A two-dimensional donor in a half disc with a Robin wall: Temple and Lehmann bounds

In effective atomic units, H = −½∇² − 2/r acts in the 2D continuum region r < 3, 0 < φ < π, with ∂ψ/∂r = 0.25ψ at r = 3 and ψ = 0 on the flat part of the boundary. Enclose E, the lowest level with the angular factor sin φ. Levels are counted within that sector.

Bounds, including intermediate ones, are rounded outwards (lower ones down, upper ones up). Gaps and percentages come from the printed numbers.

If E < ρ ≤ E₂, the second level, then (H − E)(H − ρ) ≥ 0. That gives Temple's E ≥ ⟨H⟩ − variance/(ρ − ⟨H⟩) whenever ⟨H⟩ < ρ. A polynomial with one node whose local energy Hψ/ψ is proved to exceed −0.231 shows that E₂ does too. Rounding down, take ρ = −0.24.

The angular factor is an eigenfunction of the angular Laplacian with eigenvalue −1. Put r = 3x and write the radial function as r f(x). On 0 < x < 1,
  Hf = [−x f″ − 3f′ − 12f]/(18x).
The measure is x³ dx, and f needs f′(1) = −(1/4)f(1). The first three basis functions are
  f₁ = 5 − x,  Hf₁ = −(19/6)/x + 2/3
  f₂ = 9x − 5x²,  Hf₂ = −(3/2)/x − 34/9 + (10/3)x
  f₃ = 13x² − 9x³,  Hf₃ = −52/9 − (7/6)x + 6x²
i, j | ⟨fᵢ, fⱼ⟩ | ⟨fᵢ, Hfⱼ⟩ | ⟨Hfᵢ, Hfⱼ⟩
1, 1 | 53/12 | −1363/360 | 803/216
1, 2 | 85/21 | −1193/360 | 2077/648
2, 2 | 211/56 | −21983/7560 | 1805/648
1, 3 | 617/168 | −3649/1260 | 17953/6480
2, 3 | 97/28 | −2398/945 | 110861/45360
3, 3 | 129/40 | −6635/3024 | 7171/3240

Alone, f₁ has ⟨H⟩ = −1363/1590 ≈ −0.8572 and variance 0.1069. Subtracting 0.1069/0.6172 ≈ 0.1732 gives E ≥ −1.031.
The 2×2 secular equation 196722ε² + 214599ε + 20888 = 0 has roots −0.98284 and −0.10803 (rounded up), so E ≤ −0.98284. Lehmann's vector, which maximizes the Temple bound, is near
  f = 4f₁ + f₂ = 20 + 5x − 5x²,
  Hf = −(85/6)/x − 10/9 + (10/3)x,
with ⟨H⟩ = −27215/32301 ≈ −0.843 and variance 0.1131. Subtracting 0.1131/0.603 ≈ 0.188 gives E ≥ −1.031.
The 3×3 secular equation 181494ε³ − 159102ε² − 432735ε − 86272 = 0 has roots −1.0133, −0.22209 and 2.1121 (rounded up), so E ≤ −1.0133. Lehmann's vector is near
  f = f₁ − 3f₂ + f₃ = 5 − 28x + 28x² − 9x³,
  Hf = (4/3)/x + 56/9 − (67/6)x + 6x²,
with ⟨H⟩ = −42847/57852 ≈ −0.7406 and variance 0.1429. Subtracting 0.1429/0.5006 ≈ 0.2855 gives E ≥ −1.027.

More polynomials close the gap, which is given relative to Δ = E₂ − E ≈ 0.788:
functions | Ritz upper | Temple with Ritz's vector | Lehmann lower | gap/Δ | seconds
1 | −0.85 | −1.04 | −1.04 | 0.24 | 0.001
2 | −0.982 | −1.137 | −1.031 | 0.062 | 0.002
3 | −1.013 | −1.076 | −1.026 | 0.016 | 0.003
4 | −1.0187 | −1.0273 | −1.0241 | 0.0069 | 0.003
6 | −1.019095 | −1.019127 | −1.019120 | 3.2e-5 | 0.007
8 | −1.019096158 | −1.019096183 | −1.019096175 | 2.2e-8 | 0.01

At ρ = −0.24, raising the lower bound from −1.026 to −1.019096175 closes 53% of the 3-function gap.

The sector's lowest level of H + gr² is concave in g, with slope ⟨r²⟩. Local-energy bounds put it above −1.015438 at g = 0.001, above −1.022773 at g = −0.001 and below −1.019096 at g = 0. The two chords give 3.658 ≤ ⟨r²⟩ ≤ 3.677.